Two-sided bounds on the π ionization energies of methyl benzoate

Methyl benzoate, C₈H₈O₂, has the SMILES COC(=O)c1ccccc1, whose order numbers its heavy atoms. Its heavy atoms are held planar, with these (x, y, z) in Å and their images under x → −x: C1 (0, 0.46, −3.43), O2 (0, 0.64, −2.00), C3 (0, −0.50, −1.27), O4 (0, −1.61, −1.78), C5 (0, −0.24, 0.19), C6 (0, 1.06, 0.73), C7 (0, 1.24, 2.11), C8 (0, 0.13, 2.96), C9 (0, −1.16, 2.43), C10 (0, −1.35, 1.05), H on C1 (0.89, −0.10, −3.74), H on C1 (0, 1.46, −3.85). The other hydrogens lie on the outer bisectors, with C–H = 1.09 Å. π means odd in x. Ĥ is the Coulomb Hamiltonian of 8 of its 12 valence π electrons (64 electrons in all are frozen) in 8 orbitals: π₃² π₄² π₅² π₆² of Hartree–Fock (RHF) in 6-31G, and the lowest 4 of the 5 virtual π combinations closest to the STO-3G space. Its rounded integrals define a finite-basis problem, not the continuum one. Energies are in eV, with totals counted from E(RHF) = −457.156 Eh. The Fock levels are π₃ −13.73, π₄ −12.45 (46% on O2), π₅ −9.50 (33% on C5), π₆ −9.40, π₇ 4.20 (23% on C3), π₈ 6.15, π₉ 8.07 (33% on C3) and π₁₀ 12.50 (20% on C5). Percentages are uncertified weights of orbitals on atoms and, below, of vectors in excitations i → a of the RHF determinant (only the largest are listed).

ψ is the lowest of 1764 ¹A′ states (in Cs). Bound the vertical ionization energies I₁ ≤ I₂ ≤ …, counted within each symmetry, to ²A″ states of C₈H₈O₂⁺ in the same orbitals, with trial spaces of up to n + 1 holes and n particles (1h, 2h1p, …) and sharp floors under higher levels. Bounds are rounded outwards. Widths are taken from the printed bounds; other table entries, intermediate steps and diagnostics use unrounded values.

As exceptions, the intervals for I + ε and comparisons between bounds come from the printed numbers. In the tables, the Ritz value θ₁ is an upper bound, and so is rounded up.

A converged Temple bound fixes ψ's energy at −1.9673. Counted from there, Ritz values θ_j are upper bounds on I_j. Let W be the Gram matrix of their residuals, with W₁₁ = σ₁². Let β_m be level m + 1, rounded down after an untimed diagonalization and proved by a Cholesky factorization, so that I_(m+1) ≥ β_m. If θ_m < β_m, the eigenvalues of the m×m matrix θ_j δ_jk − W_jk/√((β_m − θ_j)(β_m − θ_k)) are lower bounds on I₁ to I_m (Lehmann; Temple for m = 1).

²A″ has 2352 states, beginning with 87% π₆ hole, 88% π₅ hole, 81% π₄ hole and 72% π₃ hole, and β₁ = 9.50, β₂ = 11.98 and β₃ = 12.60. The bare π₆ hole has θ = 9.404 + 1.967, and 26% of its variance is from 2h1p terms; its largest part is 8.5% π₃ π₅ → π₈. At 5h4p, θ₁ = 9.450, θ₂ = 9.503, W₁₁ = 0.05005, W₂₂ = 0.05871 and |W₁₂| = 0.002623. Temple gives I₁ ≥ 9.450 − 0.05005/(9.50 − 9.450) ≈ 8.4. For m = 2 the diagonal is 9.450 − 0.05005/2.530 = 9.43 and 9.503 − 0.05871/2.477 = 9.48, and the coupling 0.002623/√(2.530×2.477) = 0.00105, so I₁ ≥ 9.42 and I₂ ≥ 9.47.
space | size | ms | θ₁ | σ₁ | I₁ ≥ (m = 1) | I₁ ≥ (m = 2) | I₁ ≥ (m = 3) | I₂ without β₁ | I₃ without β₂
1h | 4 | 20 | 11.38 | 6.08 | – | −63.30 | – | [−49.33, 11.47] | ≤ 14.42
2h1p | 68 | 18 | 10.65 | 5.22 | – | −11.78 | – | [−9.68, 10.74] | ≤ 13.59
3h2p | 412 | 35 | 9.54 | 1.86 | – | 8.06 | −1.70 | [8.38, 9.60] | [8.42, 12.17]
4h3p | 1176 | 220 | 9.48 | 1.16 | −52.91 | 8.93 | 7.52 | [9.04, 9.54] | [9.06, 12.05]
5h4p | 1940 | 1000 | 9.450 | 0.224 | 8.455 | 9.429 | 9.433 | [9.484, 9.504] | [11.77, 11.99]
6h5p | 2284 | 2200 | 9.4490 | 0.0987 | 9.2578 | 9.4451 | 9.4458 | [9.4988, 9.5026] | [11.935, 11.984]
At 4h3p, m = 2 is 110 times as tight as Temple.

The best bounds, including those from β, compare with Koopmans' theorem (ε is the Fock level, as rounded) as follows, for the distinct tabulated levels enclosed to within 2 eV:
state | largest part | I | width/I | Koopmans' −ε | I + ε
1 ²A″ | 87% π₆ hole | [9.4458, 9.4490] | 0.034% | 9.40 | [0.0458, 0.0490]
2 ²A″ | 88% π₅ hole | [9.50, 9.5026] | 0.027% | 9.50 | [0.0000, 0.0026]
3 ²A″ | 81% π₄ hole | [11.98, 11.984] | 0.033% | 12.45 | [−0.470, −0.466]